Lowest level of a decomino with repulsive and attractive walls

A B · · ·
C D E · ·
F G H I J

In the union of these 10 unit squares, a particle has the energy ∫|∇ψ|² + ∮αψ², so that ∂ψ/∂n + αψ = 0 on the boundary. Here α = −2 along the bottom of FGHIJ and the top of IJ; and α = 3 on every other wall. Bound the lowest eigenvalue λ, in the continuum, and decide its sign. Which shared edges matter most to the lower bound?

Bounds are rounded outwards (lower ones down, upper ones up). Gaps and losses come from the printed numbers.

A constant ψ gives λ ≤ (3×9 − 2×7)/10 = 13/10. Along a straight run of squares, the energy per unit probability is at least the lowest level of an interval with the same length and end coefficients.

direction | runs | length | α at the ends | level ≥
along x | AB | 2 | 3, 3 | 1.42
along x | CDE | 3 | 3, 3 | 0.74
along x | FGHIJ | 5 | 3, 3 | 0.30
along y | ACF, BDG | 3 | −2, 3 | −4.00
along y | EH | 2 | −2, 3 | −4.00
along y | I, J | 1 | −2, −2 | −5.76

No square's two runs are cheaper than I's, so slicing gives λ ≥ −5.46.

From above, try a piecewise bilinear ψ with these corner values:

 0  0  0  ·  ·  ·
 0  0  0  0  ·  ·
 0  1  2  3 12  4
 2  9 15 19 14  4

Summed over A to J, ∫|∇ψ|² = (0 + 0 + 4 + 16 + 40 + 282 + 760 + 1308 + 706 + 496)/6 = 602 and ∫ψ² = (0 + 0 + 4 + 28 + 76 + 456 + 2014 + 4074 + 5488 + 2848)/36 = 1249/3. The integral of ψ² is 2903/3 where α = −2 and 61/3 where α = 3. So λ ≤ −3817/1249 ≤ −3.056.

Hersch's method gives each shared edge its own number p, and adds p∫ψ² over that edge to the energy on one side and −p∫ψ² on the other, which changes nothing in total. Each square then separates into intervals with these Robin coefficients at their ends (α at walls), and λ is at least the lowest square's level. The table gives each interval's two coefficients and its ground state, with rounded constants and coordinates measured within the square, and adds up the exact levels, each rounded down.

square | x ends: ground state | y ends: ground state | level ≥
A | (3, −1.52): sinh(1.47x + 0.53) | (−1.65, 3): sinh(1.61(1−y) + 0.60) | −2.15 − 2.60 = −4.75
B | (1.52, 3): sin(1.76(1−x) + 0.53) | (−2.8, 3): sinh(2.80(1−y) + 1.7) | 3.08 − 7.84 = −4.76
C | (3, −1): sinh(0.781x + 0.27) | (−2.03, 1.65): cosh(2.04(1−y) + 1.1) | −0.61 − 4.16 = −4.77
D | (1, −1.18): cosh(1.20x + 1.2) | (−1.84, 2.8): sinh(1.82(1−y) + 0.78) | −1.44 − 3.32 = −4.76
E | (1.18, 3): sin(1.68(1−x) + 0.51) | (−2.75, 3): sinh(2.75(1−y) + 1.6) | 2.80 − 7.56 = −4.76
F | (3, −1.06): sinh(0.876x + 0.30) | (−2, 2.03): sinh(2.00(1−y) + 2.4) | −0.77 − 4.00 = −4.77
G | (1.06, −0.9): sinh(0.869x + 1.2) | (−2, 1.84): cosh(2.00(1−y) + 1.6) | −0.76 − 4.02 = −4.78
H | (0.9, −0.9): exp(0.9x) | (−2, 2.75): sinh(1.99(1−y) + 0.91) | −0.81 − 3.96 = −4.77
I | (0.9, 0.26): cos(0.993x − 0.74) | (−2, −2): cosh(2.40y − 1.2) | 0.98 − 5.76 = −4.78
J | (−0.26, 3): sin(0.995(1−x) + 0.32) | (−2, −2): cosh(2.40y − 1.2) | 0.98 − 5.76 = −4.78

Hence λ ≥ −4.78, set by G, I and J. Subdividing tightens this. Each row below uses the optimal p on its grid for the lower bound, and Rayleigh–Ritz with piecewise biquadratic functions for the upper one. The best trial state's kinetic energy is 3.05. Graded parts grow as 1:3:5:… from both ends.

parts per side | numbers p | functions | lower | upper | gap/kinetic energy | time
1 | 12 | 57 | −4.77 | −4.54 | 7.5% | 9 ms
2 equal | 64 | 193 | −4.672 | −4.589 | 2.7% | 20 ms
4 graded | 288 | 705 | −4.629 | −4.607 | 0.72% | 40 ms
8 graded | 1216 | 2689 | −4.6157 | −4.6100 | 0.19% | 0.1 s
16 graded | 4992 | 10497 | −4.6120 | −4.6104 | 0.052% | 0.6 s

The attraction pulls λ below zero, which the bilinear trial state is the first to prove.

The undivided squares give −4.769 with optimal p. Here one edge at a time is held at p = 0, a plain Neumann cut, and the others are re-optimized.

edge | size of its best p | λ ≥ | loss
H–I | 0.90 | −5.302 | 0.533
I–J | 0.26 | −5.004 | 0.235
G–H | 0.90 | −4.852 | 0.083
E–H | 2.75 | −4.818 | 0.049
F–G | 1.06 | −4.786 | 0.017
D–G | 1.85 | −4.774 | 0.005
D–E | 1.18 | −4.770 | 0.001
C–F | 2.03 | −4.770 | 0.001
B–D | 2.80 | −4.769 | <0.001
C–D | 1.00 | −4.769 | <0.001
A–C | 1.65 | −4.769 | <0.001
A–B | 1.52 | −4.769 | <0.001

The largest p, 2.80 at B–D, isn't the most needed: its two squares hold <0.1% of the best trial state, and those of H–I hold 62%.